Squares of differential operators for a quartic dispersion

(a) On the line, with p = −i d/dx, let H = p⁴ + 2px²p + 6p² + (1/2)x⁴. Enclose E₀, the infimum of ⟨H⟩.
(b) As in (a), with H = p⁴ + 2px²p + 6p² + 2x⁴.
(c) As in (a), with H = p⁴ + 2px²p + 6p² + 6x⁴.

Bounds are rounded outwards (lower ones down, upper ones up). Gaps and percentages come from the rounded numbers as printed.

(a) H is real, so take ψ real. Products are reduced by parts: ∫fψψ′ = −½∫f′ψ², ∫fψ′ψ″ = −½∫f′ψ′² and ∫fψψ″ = ∫(½f″ψ² − fψ′²).

The squares
  ‖ψ″ − (7/10)x²ψ + (21/20)ψ‖² = ⟨p⁴ + (7/5)px²p − (21/10)p² + (49/100)x⁴ − (147/100)x² − 119/400⟩
  (1/100)‖x²ψ − (3/2)ψ‖² = ⟨(1/100)x⁴ − (3/100)x² + 9/400⟩
  (3/5)‖xψ′‖² = ⟨(3/5)px²p⟩
  (81/10)‖ψ′ + (23/54)xψ‖² = ⟨(81/10)p² + (529/360)x² − 69/20⟩
  (11/360)‖xψ‖² = ⟨(11/360)x²⟩
add up to ⟨H − 149/40⟩, so E₀ ≥ 149/40 = 3.725.

Mixing xψ′ into the squares does better:
  ‖ψ″ + (7/10)x²ψ + (73/40)xψ′ + (5/8)ψ‖² = ⟨p⁴ + (3089/1600)px²p − (123/40)p² + (49/100)x⁴ − (1183/400)x² + 13/20⟩
  (1/100)‖x²ψ + (9/4)xψ′ − (5/4)ψ‖² = ⟨(81/1600)px²p + (1/100)x⁴ − (37/400)x² + 7/160⟩
  (3/160)‖xψ′ + (2/3)ψ‖² = ⟨(3/160)px²p − 1/240⟩
  (363/40)‖ψ′ + (70/121)xψ‖² = ⟨(363/40)p² + (735/242)x² − 21/4⟩
  (31/2420)‖xψ‖² = ⟨(31/2420)x²⟩
These add up to ⟨H − 2189/480⟩, so E₀ ≥ 2189/480 > 4.560.

The state e^(−3x²/10) has ⟨p⁴⟩ = 27/100, ⟨px²p⟩ = 3/4, ⟨p²⟩ = 3/10 and ⟨x⁴⟩ = 25/12, so E₀ ≤ 27/100 + 3/2 + 9/5 + 25/24 = 2767/600 < 4.612.

So 4.560 ≤ E₀ ≤ 4.612, a gap of 1.4% of the height above the least value of H's Weyl symbol (3.61). Numerically (uncertified) E₀ ≈ 4.6065. On the same scale the lower bounds 3.725 and 4.560 miss it by 24% and 1.3%, and the upper by 0.15%.

(b) The squares
  ‖ψ″ − x²ψ + ψ‖² = ⟨p⁴ + 2px²p − 2p² + x⁴ − 2x² − 1⟩
  ‖x²ψ − (3/4)ψ‖² = ⟨x⁴ − (3/2)x² + 9/16⟩
  8‖ψ′ + (21/32)xψ‖² = ⟨8p² + (441/128)x² − 21/4⟩
  (7/128)‖xψ‖² = ⟨(7/128)x²⟩
add up to ⟨H − 91/16⟩, so E₀ ≥ 91/16 > 5.687.

Mixing xψ′ into the squares does better:
  ‖ψ″ + (141/100)x²ψ + (219/100)xψ′ + (18/25)ψ‖² = ⟨p⁴ + (19761/10000)px²p − (363/100)p² + (19881/10000)x⁴ − (72333/10000)x² + 1101/625⟩
  (119/10000)‖x²ψ + (121/119)xψ′ − (52/119)ψ‖² = ⟨(14641/1190000)px²p + (119/10000)x⁴ − (467/10000)x² + 2249/297500⟩
  (69/5950)‖xψ′ + (110/69)ψ‖² = ⟨(69/5950)px²p + 451/41055⟩
  (963/100)‖ψ′ + (93/107)xψ‖² = ⟨(963/100)p² + (77841/10700)x² − 837/100⟩
  (11/2140)‖xψ‖² = ⟨(11/2140)x²⟩
These add up to ⟨H − 4547/690⟩, so E₀ ≥ 4547/690 > 6.589.

The state e^(−5x²/12) has ⟨p⁴⟩ = 25/48, ⟨px²p⟩ = 3/4, ⟨p²⟩ = 5/12 and ⟨x⁴⟩ = 27/25, so E₀ ≤ 25/48 + 3/2 + 5/2 + 54/25 = 8017/1200 < 6.681.

So 6.589 ≤ E₀ ≤ 6.681, a gap of 1.6% of the height above the least value of H's Weyl symbol (5.64). Numerically (uncertified) E₀ ≈ 6.6375. On the same scale the lower bounds 5.687 and 6.589 miss it by 17% and 0.86%, and the upper by 0.77%.

(c) The squares
  ‖ψ″ − x²ψ + ψ‖² = ⟨p⁴ + 2px²p − 2p² + x⁴ − 2x² − 1⟩
  5‖x²ψ − (3/5)ψ‖² = ⟨5x⁴ − 6x² + 9/5⟩
  8‖ψ′ + xψ‖² = ⟨8p² + 8x² − 8⟩
add up to ⟨H − 36/5⟩, so E₀ ≥ 36/5 = 7.2.

Mixing xψ′ into the squares does better:
  ‖ψ″ + (61/25)x²ψ + (13/5)xψ′ + (23/25)ψ‖² = ⟨p⁴ + (47/25)px²p − (111/25)p² + (3721/625)x⁴ − (9089/625)x² + 2084/625⟩
  (29/625)‖x²ψ + (35/29)xψ′ − (53/29)ψ‖² = ⟨(49/725)px²p + (29/625)x⁴ − (211/625)x² + 4664/18125⟩
  (38/725)‖xψ′ + (11/19)ψ‖² = ⟨(38/725)px²p − 176/13775⟩
  (261/25)‖ψ′ + (311/261)xψ‖² = ⟨(261/25)p² + (96721/6525)x² − 311/25⟩
  (371/6525)‖xψ‖² = ⟨(371/6525)x²⟩
These add up to ⟨H − 4209/475⟩, so E₀ ≥ 4209/475 > 8.86.

The state e^(−2x²/3) has ⟨p⁴⟩ = 4/3, ⟨px²p⟩ = 3/4, ⟨p²⟩ = 2/3 and ⟨x⁴⟩ = 27/64, so E₀ ≤ 4/3 + 3/2 + 4 + 81/32 = 899/96 < 9.37.

So 8.86 ≤ E₀ ≤ 9.37, a gap of 6.2% of the height above the least value of H's Weyl symbol (8.21). Numerically (uncertified) E₀ ≈ 9.210. On the same scale the lower bounds 7.20 and 8.86 miss it by 24% and 4.3%, and the upper by 1.9%.